A one-dimensional atom A₂BC with contact forces

The real line holds two bosons A of mass 5 and charge −1, one particle B of mass 3 and charge −1 and a fixed centre C of charge 4. H = Σpᵢ²/2mᵢ + Σgᵢⱼδ(xᵢ − xⱼ) over six pairs (ħ = 1), with the charges' products g(AA) = 1, g(AB) = 1, g(AC) = −4 and g(BC) = −4. Is A₂BC stable, and where is the bottom E of its spectrum?

Decimal bounds, including those on the margin of stability, are rounded outwards (lower ones down, upper ones up). Percentages come from the printed bounds.

A pair of reduced mass μ has the cusp exp(−κ|x|), with κ = −μg: κ(AA) = −1 × 5/2 = −5/2, κ(AB) = −1 × 15/8 = −15/8, κ(AC) = 4 × 5 = 20 and κ(BC) = 4 × 3 = 12. So AC is bound at −½ × 20 × 4 = −40 and BC is bound at −½ × 12 × 4 = −24.

Share each particle's kinetic energy equally among its attractive pairs (one for A, one for B), which then have reduced masses μ(AC) = 5 and μ(BC) = 3. Dropping the AA and AB repulsion leaves E ≥ −Σμg²/2 = −104.

Barta: E is at least the least Hψ/ψ of any positive ψ. The product ψ of the six cusps cancels every δ, and decays in each gap at the rate a = Σκ of the pairs spanning it. With vᵢ = −∂ᵢ ln ψ/mᵢ, the six orderings up to reflection have
ordering | a | v | Hψ/ψ = −Σ½mv² | probability
AABC | 125/8, 145/4, 52 | −25/8, −33/8, −21/4, 0 | −3125/128 − 5445/128 − 1323/32 = −6931/64 | 0.0421
AACB | 125/8, 145/4, 33/4 | −25/8, −33/8, 0, 11/4 | −3125/128 − 5445/128 − 363/32 = −5011/64 | 0.2655
ABAC | 125/8, 221/8, 52 | −25/8, −4, −39/8, 0 | −3125/128 − 24 − 7605/128 = −6901/64 | 0.0553
ABCA | 125/8, 221/8, 125/8 | −25/8, −4, 0, 25/8 | −3125/128 − 24 − 3125/128 = −4661/64 | 0.1840
ACAB | 125/8, 221/8, 33/4 | −25/8, 0, 31/8, 11/4 | −3125/128 − 4805/128 − 363/32 = −4691/64 | 0.3484
BAAC | 33/4, 221/8, 52 | −11/4, −31/8, −39/8, 0 | −363/32 − 4805/128 − 7605/128 = −6931/64 | 0.1047
The least value, in AABC and BAAC, proves E ≥ −6931/64 ≥ −108.2969. The probabilities go as 1/Πa, and averaging with their unrounded values gives E ≤ −81.5857.

The v need not be a gradient. Squaring ∂ᵢ + mᵢvᵢ proves E ≥ −max Σ½mv² whenever the separation speeds of two neighbours, before and after their exchange, add up to at least −2g: −2 for AA, −2 for AB, 8 for AC and 8 for BC. The centre C keeps v = 0. The optimum rounds to this, with v reversed and negated in mirror images.
ordering | v | Σ½mv²
AABC | −2.57, −3.57, −4.78, 0 | 82.6471
AACB | −3.12, −4.12, 0, 3.22 | 82.3246
ABAC | −2.59, −3.53, −4.32, 0 | 82.1176
ABCA | −3.14, −4, 0, 3.68 | 82.505
ACAB | −3.67, 0, 3.88, 2.74 | 82.56965
BAAC | −2.27, −3.33, −4.33, 0 | 82.32385
In ACAB, for instance, AC has 3.67 + 4.33 = 8 with CAAB, CA has 3.88 + 4.12 = 8 with AACB and AB has −1.14 − 0.86 = −2 with ACBA. Hence E ≥ −82.6471.

For an upper bound, let the rate in a gap depend freely on the two groups that it separates: a = 16.5 for A–ABC, 8.7 for B–A₂C, 50 for C–A₂B, 36.5 for A₂–BC and 27.8 for AB–AC.
ordering | probability | v | Σ½mv² | contacts Σga
AABC | 0.0453 | −3.3, −4, −4.5, 0 | 97.60 | 16.5 + 36.5 − 200 = −147
AACB | 0.2604 | −3.3, −4, 0, 2.9 | 79.84 | 16.5 − 146 − 34.8 = −164.3
ABAC | 0.0595 | −3.3, −113/30, −4.44, 0 | 97.79 | 16.5 + 27.8 − 200 = −155.7
ABCA | 0.1802 | −3.3, −113/30, 0, 3.3 | 75.73 | 16.5 − 111.2 − 66 = −160.7
ACAB | 0.3418 | −3.3, 0, 3.82, 2.9 | 76.32 | −66 − 111.2 + 8.7 = −168.5
BAAC | 0.1128 | −2.9, −3.82, −4.44, 0 | 98.38 | 8.7 + 27.8 − 200 = −163.5
The unrounded entries give E ≤ −81.8411, and sums of 3, 8 and 24 such functions, with identical particles told apart and then symmetrized, give −81.9088, −82.0218 and −82.0661 (1.4 s).

Against E ≤ −82.0661, relative gaps are 27% for shared kinetic energy, 32% for Barta and 0.45% for the unrounded v, whose bound is −82.4380 (20 ms). Dropping the AA repulsion lowers that to −91.072. Dropping the AB repulsion lowers that to −94.917. Uncertified, the optimum's multipliers (and the trial state) give probability 0.326 (0.337) to ACAB, 0.248 (0.255) to AACB and 0.170 (0.176) to ABCA, the trial state's three likeliest orderings, while ⟨δ⟩ is 7.67 (8.02) for AA, 5.21 (5.45) for AB, 18.11 (18.13) for AC and 9.53 (9.52) for BC.

The same bound on the fragments gives thresholds of at least −70.9389 for B + A₂C, at least −57.2184 for A + ABC, −40 for AB + AC, −24 for A₂ + BC and 0 for C + A₂B. So A₂BC is stable, by at least 11.1272, or about 14% of |E|.